Kerr modes with pair creation on an infinite decorated chain of three sites per cell

The a are boson annihilation operators, with no limit on the numbers n = a†a. H is the sum of h over all shifts of the site numbers by multiples of 3. Enclose the ground-state energy per cell, e₀, for
  (a) h = −8a₁†a₁ + 2a₂†a₂ + 2a₃†a₃ + 2a₁†²a₁² + 2a₂†²a₂² + 2a₃†²a₃² − (a₁a₂ + a₁a₃ + 2a₁a₄ + 2a₁² + 2a₂a₆ + 2a₂² + 2a₃a₄ + 12a₃² + h.c.)
  (b) h = 2a₁†a₁ + 6a₂†a₂ + 2a₃†a₃ + 3a₁†²a₁² + 3a₂†²a₂² + 3a₃†²a₃² − (4a₁a₂ + 2a₁a₃ + 4a₁a₄ + 4a₁² + 2a₂a₆ + 6a₃a₄ + 12a₃² + h.c.)
  (c) h = −8a₁†a₁ + 3a₁†²a₁² + 2a₂†²a₂² + 2a₃†²a₃² − (4a₁a₂ + 2a₁a₃ + a₁a₄ + 3a₁² + 4a₂a₆ + 8a₂² + 4a₃a₄ + 8a₃² + h.c.)
  (d) h = 6a₁†a₁ − 8a₂†a₂ − 8a₃†a₃ + a₁†²a₁² + a₂†²a₂² + a₃†²a₃² − (6a₁a₂ + 6a₁a₃ + 4a₁a₄ + 6a₂a₆ + 6a₃a₄ + 3a₃² + h.c.)

Bounds are rounded outwards (lower ones down, upper ones up). Percentages come from the rounded numbers as printed.

(a) With |A|² = A†A, put each term that changes the n's into a square:
  |a₁ − a₂†|² = 1 + a₁†a₁ + a₂†a₂ − (a₁a₂ + h.c.)
  (1/3)|3a₁ − a₃†|² = 1/3 + 3a₁†a₁ + (1/3)a₃†a₃ − (a₁a₃ + h.c.)
  2|a₁ − a₄†|² = 2 + 2a₁†a₁ + 2a₄†a₄ − (2a₁a₄ + h.c.)
  (1/2)|4a₂ − a₆†|² = 1/2 + 8a₂†a₂ + (1/2)a₆†a₆ − (2a₂a₆ + h.c.)
  (1/14)|4a₃ − 7a₄†|² = 7/2 + (8/7)a₃†a₃ + (7/2)a₄†a₄ − (2a₃a₄ + h.c.)
  (1/3)|−6 + a₁²|² = 12 + (1/3)a₁†²a₁² − (2a₁² + h.c.)
  (1/5)|−5 + 2a₂²|² = 5 + (4/5)a₂†²a₂² − (2a₂² + h.c.)
  2|−6 + a₃²|² = 72 + 2a₃†²a₃² − (12a₃² + h.c.)
Since a†²a² = n(n − 1), what is left, up to shifts, is −289/3 and a function of each whole number n:
  (5/3)n₁(n₁ − 1) − (39/2)n₁ ≥ −67, at n₁ = 6
  (6/5)n₂(n₂ − 1) − 7n₂ ≥ −69/5, at n₂ = 3
  (1/42)n₃ ≥ 0, at n₃ = 0
The squares are nonnegative, so adding all this gives e₀ ≥ −2657/15 ≥ −177.1334.

For an upper bound, take coherent states with α = (2.2, 1.4, 2.6) in every cell, which replace each a and a† by its α. Then ⟨h⟩ = −8·4.84 + 2·1.96 + 2·6.76 + 2·23.4256 + 2·3.8416 + 2·45.6976 − 2·3.08 − 2·5.72 − 4·4.84 − 4·4.84 − 4·3.64 − 4·1.96 − 4·5.72 − 24·6.76 = −139.1904.

Hence −177.1334 ≤ e₀ ≤ −139.1904, a gap of 27% of the trial energy's depth below the vacuum (at 0).

(b) Take
  (2/3)|2a₁ − 3a₂†|² = 6 + (8/3)a₁†a₁ + 6a₂†a₂ − (4a₁a₂ + h.c.)
  2|a₁ − a₃†|² = 2 + 2a₁†a₁ + 2a₃†a₃ − (2a₁a₃ + h.c.)
  4|a₁ − a₄†|² = 4 + 4a₁†a₁ + 4a₄†a₄ − (4a₁a₄ + h.c.)
  (2/3)|3a₂ − a₆†|² = 2/3 + 6a₂†a₂ + (2/3)a₆†a₆ − (2a₂a₆ + h.c.)
  6|a₃ − a₄†|² = 6 + 6a₃†a₃ + 6a₄†a₄ − (6a₃a₄ + h.c.)
  |−4 + a₁²|² = 16 + a₁†²a₁² − (4a₁² + h.c.)
  (12/5)|−5 + a₃²|² = 60 + (12/5)a₃†²a₃² − (12a₃² + h.c.)
What is left, up to shifts, is −284/3 and
  2n₁(n₁ − 1) − (50/3)n₁ ≥ −130/3, at n₁ = 5
  3n₂(n₂ − 1) − 6n₂ ≥ −6, at n₂ = 1
  (3/5)n₃(n₃ − 1) − (20/3)n₃ ≥ −22, at n₃ = 6
So e₀ ≥ −166.

For an upper bound, take coherent states with α = (2, 1, 2.2) in every cell. Then ⟨h⟩ = 2·4 + 6 + 2·4.84 + 3·16 + 3 + 3·23.4256 − 8·2 − 4·4.4 − 8·4 − 8·4 − 4·2.2 − 12·4.4 − 24·4.84 = −130.4032.

Hence −166 ≤ e₀ ≤ −130.4032, a gap of 27% of the trial energy's depth below the vacuum (at 0).

(c) Take
  4|a₁ − a₂†|² = 4 + 4a₁†a₁ + 4a₂†a₂ − (4a₁a₂ + h.c.)
  (1/3)|3a₁ − 2a₃†|² = 4/3 + 3a₁†a₁ + (4/3)a₃†a₃ − (2a₁a₃ + h.c.)
  |a₁ − a₄†|² = 1 + a₁†a₁ + a₄†a₄ − (a₁a₄ + h.c.)
  4|a₂ − a₆†|² = 4 + 4a₂†a₂ + 4a₆†a₆ − (4a₂a₆ + h.c.)
  4|a₃ − a₄†|² = 4 + 4a₃†a₃ + 4a₄†a₄ − (4a₃a₄ + h.c.)
  (3/4)|−4 + a₁²|² = 12 + (3/4)a₁†²a₁² − (3a₁² + h.c.)
  (4/3)|−6 + a₂²|² = 48 + (4/3)a₂†²a₂² − (8a₂² + h.c.)
  (4/3)|−6 + a₃²|² = 48 + (4/3)a₃†²a₃² − (8a₃² + h.c.)
What is left, up to shifts, is −367/3 and
  (9/4)n₁(n₁ − 1) − 21n₁ ≥ −60, at n₁ = 5
  (2/3)n₂(n₂ − 1) − 8n₂ ≥ −28, at n₂ = 6
  (2/3)n₃(n₃ − 1) − (28/3)n₃ ≥ −112/3, at n₃ = 7
So e₀ ≥ −743/3 ≥ −247.6667.

For an upper bound, take coherent states with α = (2, 2.5, 2.5) in every cell. Then ⟨h⟩ = −8·4 + 3·16 + 2·39.0625 + 2·39.0625 − 8·5 − 4·5 − 2·4 − 6·4 − 8·6.25 − 16·6.25 − 8·5 − 16·6.25 = −209.75.

Hence −247.6667 ≤ e₀ ≤ −209.75, a gap of 18% of the trial energy's depth below the vacuum (at 0).

(d) Take
  6|a₁ − a₂†|² = 6 + 6a₁†a₁ + 6a₂†a₂ − (6a₁a₂ + h.c.)
  (1/2)|4a₁ − 3a₃†|² = 9/2 + 8a₁†a₁ + (9/2)a₃†a₃ − (6a₁a₃ + h.c.)
  4|a₁ − a₄†|² = 4 + 4a₁†a₁ + 4a₄†a₄ − (4a₁a₄ + h.c.)
  (1/2)|4a₂ − 3a₆†|² = 9/2 + 8a₂†a₂ + (9/2)a₆†a₆ − (6a₂a₆ + h.c.)
  6|a₃ − a₄†|² = 6 + 6a₃†a₃ + 6a₄†a₄ − (6a₃a₄ + h.c.)
  (1/4)|−12 + a₃²|² = 36 + (1/4)a₃†²a₃² − (3a₃² + h.c.)
What is left, up to shifts, is −61 and
  n₁(n₁ − 1) − 22n₁ ≥ −132, at n₁ = 11
  n₂(n₂ − 1) − 22n₂ ≥ −132, at n₂ = 11
  (3/4)n₃(n₃ − 1) − 23n₃ ≥ −188, at n₃ = 16
So e₀ ≥ −513.

For an upper bound, take coherent states with α = (3.5, 3.5, 4) in every cell. Then ⟨h⟩ = 6·12.25 − 8·12.25 − 8·16 + 150.0625 + 150.0625 + 256 − 12·12.25 − 12·14 − 8·12.25 − 12·14 − 12·14 − 6·16 = −441.375.

Hence −513 ≤ e₀ ≤ −441.375, a gap of 16% of the trial energy's depth below the vacuum (at 0).